One electron on the bare nuclei of C₅H₈N₂ (SMILES CNc1ccc[nH]1)

The 15 nuclei of C₅H₈N₂ are fixed by this idealized Z-matrix, in bohr and degrees:
C1
N2 C1 2.75
C3 N2 2.55 C1 120
C4 C3 2.6 N2 133 C1 −10
C5 C4 2.7 C3 108 N2 180
C6 C5 2.6 C4 107 C3 0
N7 C6 2.6 C5 108 C4 0
H8 C1 2.05 N2 109 C3 175
H9 C1 2.05 N2 111 C3 −65
H10 C1 2.05 N2 111 C3 55
H11 N2 1.9 C1 114 H8 −30
H12 C4 2.05 C3 126 N2 0
H13 C5 2.05 C4 127 C3 180
H14 C6 2.05 C5 131 C4 180
H15 N7 1.9 C3 125 N2 0
One nonrelativistic electron in ℝ³ has H = −½Δ − Σ Zᵢ/rᵢ in atomic units. We enclose the deepest levels of this ion, C₅H₈N₂⁵¹⁺.

Bounds are rounded outwards (lower ones down, upper ones up). Percentages come from the printed numbers.

Near a nucleus Z, the other 14 attract by Φ + U₁ + U₂ + …, where the multipole Uₗ has the angular mean square (Mₗrˡ)²/(2l+1), so M₁ is the field. Its 1s level should be near e = −Z²/2 − Φ. Distances are shown rounded, but all sums use them unrounded.
C1: Φ = 7/2.75 + 6/4.59 + 6/5.73 + 6/8.31 + 6/8.83 + 7/6.98 + 3×1/2.05 + 1/3.93 + 1/5.55 + 1/9.98 + 1/10.8 + 1/7.73 ≈ 9.524, so e ≈ −27.524. The fields, 0.93 from N2, 0.28 from C3, 0.24 from H8, 0.24 from H9 and 10 more, combine to M₁ = 1.46; M₂ = 0.318 and M₃ = 0.227.
N2: Φ = 6/2.75 + 6/2.55 + 6/4.72 + 6/6.81 + 6/6.66 + 7/4.47 + 1/3.93 + 2×1/3.98 + 1/1.9 + 1/5.55 + 1/8.75 + 1/8.45 + 1/5.01 ≈ 11.051, so e ≈ −35.551. The fields, 0.92 from C3, 0.79 from C1, 0.35 from N7, 0.28 from H11 and 10 more, combine to M₁ = 1.29; M₂ = 0.565 and M₃ = 0.269.
C3: Φ = 6/4.59 + 7/2.55 + 6/2.6 + 6/4.29 + 6/4.26 + 7/2.61 + 1/6.26 + 1/5.26 + 1/5.13 + 1/3.88 + 1/4.15 + 1/6.27 + 1/6.19 + 1/4.01 ≈ 13.460, so e ≈ −31.460. The fields, 1.1 from N2, 1.0 from N7, 0.89 from C4, 0.33 from C6 and 10 more, combine to M₁ = 0.393; M₂ = 0.782 and M₃ = 0.326.
C4: Φ = 6/5.73 + 7/4.72 + 6/2.6 + 6/2.7 + 6/4.26 + 7/4.19 + 1/7.71 + 1/5.95 + 1/5.53 + 1/6.35 + 1/2.05 + 1/4.26 + 1/6.28 + 1/6.02 ≈ 11.820, so e ≈ −29.820. The fields, 0.89 from C3, 0.82 from C5, 0.40 from N7, 0.33 from C6 and 10 more, combine to M₁ = 1.63; M₂ = 0.537 and M₃ = 0.228.
C5: Φ = 6/8.31 + 7/6.81 + 6/4.29 + 6/2.7 + 6/2.6 + 7/4.21 + 1/10.2 + 1/8.47 + 1/8.20 + 1/8.10 + 2×1/4.24 + 1/2.05 + 1/6.04 ≈ 10.929, so e ≈ −28.929. The fields, 0.89 from C6, 0.82 from C4, 0.40 from N7, 0.33 from C3 and 10 more, combine to M₁ = 1.77; M₂ = 0.504 and M₃ = 0.226.
C6: Φ = 6/8.83 + 7/6.66 + 2×6/4.26 + 6/2.6 + 7/2.6 + 1/10.5 + 1/9.20 + 1/9.17 + 1/7.40 + 1/6.24 + 1/4.15 + 1/2.05 + 1/4.01 ≈ 11.132, so e ≈ −29.132. The fields, 1.0 from N7, 0.89 from C5, 0.33 from C4, 0.33 from C3 and 10 more, combine to M₁ = 1.85; M₂ = 0.544 and M₃ = 0.261.
N7: Φ = 6/6.98 + 7/4.47 + 6/2.61 + 6/4.19 + 6/4.21 + 6/2.6 + 1/8.39 + 1/7.59 + 1/7.68 + 1/4.90 + 1/6.18 + 1/6.19 + 1/4.06 + 1/1.9 ≈ 11.571, so e ≈ −36.071. The fields, 0.89 from C6, 0.88 from C3, 0.35 from N2, 0.34 from C4 and 10 more, combine to M₁ = 1.59; M₂ = 0.563 and M₃ = 0.258.

Cutting space into disjoint balls and their exterior, with Neumann conditions, lowers every level. For a nucleus alone in a ball of radius d, the slopes of hydrogen's regular s and p solutions at Zd give floors, in units of Z²: N (d = 0.8) has its first two levels above −0.503×49 and −0.181×49; C (d = 0.8) has its first two levels above −0.509×36 and −0.193×36; H (d = 0.6) has no level under −2.557. In C3's ball the others attract by at most Σ Z/(distance − 0.8) ≈ 6/3.79 + 7/1.75 + 6/1.8 + 6/3.49 + 6/3.46 + 7/1.81 + 1/5.46 + 1/4.46 + 1/4.33 + 1/3.08 + 1/3.35 + 1/5.47 + 1/5.39 + 1/3.21, which rounds up to 18.2. The exterior's potential is harmonic, so it is lowest on some ball's surface. For each ball, here are that attraction, the floors under its first two levels, and the floor under the potential on its surface.
ball | others | first | second | surface
C1 | 12.4 | −30.8 | −19.4 | −19.9
N2 | 14.6 | −39.3 | −23.5 | −23.4
C3 | 18.2 | −36.6 | −25.2 | −25.7
C4 | 15.5 | −33.9 | −22.5 | −23.0
C5 | 14.4 | −32.8 | −21.4 | −21.9
C6 | 14.8 | −33.2 | −21.8 | −22.3
N7 | 15.4 | −40.1 | −24.3 | −24.2
H11 (the worst H) | 14.7 | −17.3 | – | −16.4
So at most 7 levels lie under ρ = −25.7, set by C3's surface, and the ground energy is at least −40.1, against −1352 for the united atom.

With that count, Temple's lower bound lies about σ²/(−25.7 − e) under the energy of a trial function with variance σ². A plain 1s has σ² ≈ M₁²/Z² + 9M₂²/2Z⁴ + 45M₃²/Z⁶. The factor 1 + Σ Uₗ(1/(lZ²) + r/((l+1)Z)), over l ≤ L, cancels those multipoles and gains about 9M₁²/4Z⁴ + 15M₂²/2Z⁶ + 525M₃²/8Z⁸.
C1: σ² ≈ 1.46²/36 + 0.318²/288 + 0.227²/1037 ≈ 0.060, and with every remainder bounded it is at most 0.061, costing 0.061/1.82 = 0.034. Polarizing gains 0.0037 + 1.6×10⁻⁵ + 2.0×10⁻⁶, and leaves σ² ≤ 0.00083, 0.00022, 0.00015 for L = 1, 2, 3.
N2: σ² ≈ 1.29²/49 + 0.565²/534 + 0.269²/2614 ≈ 0.035, and with every remainder bounded it is at most 0.035, costing 0.035/9.85 = 0.0036. Polarizing gains 0.0016 + 2.0×10⁻⁵ + 8.2×10⁻⁷, and leaves σ² ≤ 0.00073, 6.0×10⁻⁵, 2.5×10⁻⁵ for L = 1, 2, 3.
C3: σ² ≈ 0.393²/36 + 0.782²/288 + 0.326²/1037 ≈ 0.0065, and with every remainder bounded it is at most 0.0067, costing 0.0067/5.76 = 0.0012. Polarizing gains 0.00027 + 9.8×10⁻⁵ + 4.2×10⁻⁶, and leaves σ² ≤ 0.0024, 0.00013, 1.6×10⁻⁵ for L = 1, 2, 3.
C4: σ² ≈ 1.63²/36 + 0.537²/288 + 0.228²/1037 ≈ 0.075, and with every remainder bounded it is at most 0.076, costing 0.076/4.12 = 0.018. Polarizing gains 0.0046 + 4.6×10⁻⁵ + 2.0×10⁻⁶, and leaves σ² ≤ 0.0016, 0.00026, 0.00020 for L = 1, 2, 3.
C5: σ² ≈ 1.77²/36 + 0.504²/288 + 0.226²/1037 ≈ 0.088, and with every remainder bounded it is at most 0.089, costing 0.089/3.23 = 0.028. Polarizing gains 0.0054 + 4.1×10⁻⁵ + 2.0×10⁻⁶, and leaves σ² ≤ 0.0016, 0.00032, 0.00026 for L = 1, 2, 3.
C6: σ² ≈ 1.85²/36 + 0.544²/288 + 0.261²/1037 ≈ 0.096, and with every remainder bounded it is at most 0.097, costing 0.097/3.43 = 0.028. Polarizing gains 0.0059 + 4.8×10⁻⁵ + 2.7×10⁻⁶, and leaves σ² ≤ 0.0019, 0.00040, 0.00031 for L = 1, 2, 3.
N7: σ² ≈ 1.59²/49 + 0.563²/534 + 0.258²/2614 ≈ 0.052, and with every remainder bounded it is at most 0.053, costing 0.053/10.4 = 0.0051. Polarizing gains 0.0024 + 2.0×10⁻⁵ + 7.6×10⁻⁷, and leaves σ² ≤ 0.00078, 7.9×10⁻⁵, 4.8×10⁻⁵ for L = 1, 2, 3.

Lehmann's method treats the 7 functions together: if (H−λ)(H−ρ) is negative on the span of m of them, m levels lie between λ and ρ. Terms between sites are bounded by Cauchy–Schwarz. This and Ritz's upper bounds take 1.0 s of interval arithmetic. The table has each level's enclosure without polarization, its widths before rounding as L grows, and the best enclosure.
level | near | L=0 | widths at L=1, 2, 3 | best | width/Φ
1 | N7 | [−36.0761, −36.0710] | 7×10⁻⁵, 7×10⁻⁶, 4×10⁻⁶ | [−36.073440, −36.073434] | 5×10⁻⁵%
2 | N2 | [−35.5542, −35.5506] | 7×10⁻⁵, 6×10⁻⁶, 2×10⁻⁶ | [−35.552233, −35.552229] | 4×10⁻⁵%
3 | C3 | [−31.4613, −31.4601] | 0.0004, 2×10⁻⁵, 3×10⁻⁶ | [−31.460495, −31.460490] | 4×10⁻⁵%
4 | C4 | [−29.839, −29.820] | 0.0004, 6×10⁻⁵, 4×10⁻⁵ | [−29.82476, −29.82470] | 0.0005%
5 | C6 | [−29.161, −29.132] | 0.0005, 0.0001, 9×10⁻⁵ | [−29.13817, −29.13807] | 0.0009%
6 | C5 | [−28.957, −28.929] | 0.0005, 0.0001, 8×10⁻⁵ | [−28.93479, −28.93470] | 0.0008%
7 | C1 | [−27.558, −27.524] | 0.0004, 0.0001, 7×10⁻⁵ | [−27.52809, −27.52801] | 0.0008%

The N levels spread over at least 0.521, from N7 up to N2. The C levels spread over at least 3.93, from C3 up to C1. To more digits C6's e is in [−29.1320597, −29.1320596], so level 5 lies between 0.00601 and 0.00612 below it. The balls' −40.1 was 11% too low.